Nucleation of superconductivity in a film in a uniform magnetic field

The linearized Ginzburg–Landau operator H = −∂²/∂x² + (−i∂/∂y − A(x))² acts in the continuum strip, with ∂ψ/∂x = 0 at x = 0 and ∂ψ/∂x = 0 at x = 1.5. The field B = A′ is 1 for 0 < x < 1.5, and A(0) = 0. Enclose E, the bottom of the spectrum.

Bounds are rounded outwards (lower ones down, upper ones up), and the least values of G and the parabolas' minima are rounded down. Gaps come from the printed numbers.

Here A = x. For ψ = e^(iky)f(x), the potential for f is (A − k)², with lowest level E(k).

From above, take f = 1 on 0 < x < 1.5. It has ∫f′² = 0.
x | ∫f² | ∫Af² | ∫A²f²
0 to 1.5 | 3/2 | 9/8 | 9/8
The best k is ⟨A⟩ ≈ 0.7500, with energy 0 + 0.7500 − 0.5625, so E ≤ 0.188.

At k = 0.8, for any continuous F, expanding ∫(f′ + Ff)² ≥ 0 bounds E(k) by the least of G = F′ − F² + (A − 0.8)².
x | F | G | least
0 to 0.25 | −0.2x | 0.44 − 1.6x + 0.96x² | 0.100
0.25 to 0.5 | −0.05 | 0.6375 − 1.6x + x² | 0.087
0.5 to 0.75 | −0.09 + 0.08x | 0.7119 − 1.5856x + 0.9936x² | 0.081
0.75 to 1 | −0.12 + 0.12x | 0.7456 − 1.5712x + 0.9856x² | 0.119
1 to 1.25 | −0.04 + 0.04x | 0.6784 − 1.5968x + 0.9984x² | 0.080
1.25 to 1.5 | 0.16 − 0.12x | 0.4944 − 1.5616x + 0.9856x² | 0.082
The boundary terms have the right sign, as F(0) = 0 ≥ 0 and F(1.5) = −0.02 ≤ 0, so E(0.8) ≥ 0.080, against an uncertified estimate of 0.188.

A ranges from 0 to 1.5, and beyond those k the potential only rises. In between, E(k) − k² is a minimum of functions linear in k, so it's concave and lies above its chords. Fine step potentials bound E(k) at each node:
k | E(k) ≥ | parabola below E back to the last node (rounded) | its minimum
0 | 0.658 | – | –
0.6 | 0.204 | k² − 1.3567k + 0.6580 | 0.204 at 0.6
0.8 | 0.188 | k² − 1.4800k + 0.7320 | 0.184 at 0.74
1.5 | 0.658 | k² − 1.6286k + 0.8509 | 0.187 at 0.81
The weakest stretch, 0.6 to 0.8, gives E ≥ 0.184.

Finite elements at k = 0.75 give E ≤ 0.186020. Adding nodes where the bound is weakest, with each E(k) bounded to five places:
nodes | weakest k | lower | gap/max abs(B) | seconds
2 | 0.75 | 0.096 | 0.090 | 0.04
4 | 0.74 | 0.1846 | 0.0014 | 0.06
6 | 0.75 | 0.185953 | 6.7e-5 | 0.07
With 6 nodes, the parabolas stay above the unrounded upper bound outside [0.74, 0.8], so any minimizing k lies there.

At k = 0.75, ⟨x⟩ ≈ 0.75, ⟨(A − k)²⟩ ≈ 0.184 and E″ ≈ 1.7 (uncertified). The commutator bound H ≥ B ≥ 1 is false here, as it omits a boundary term.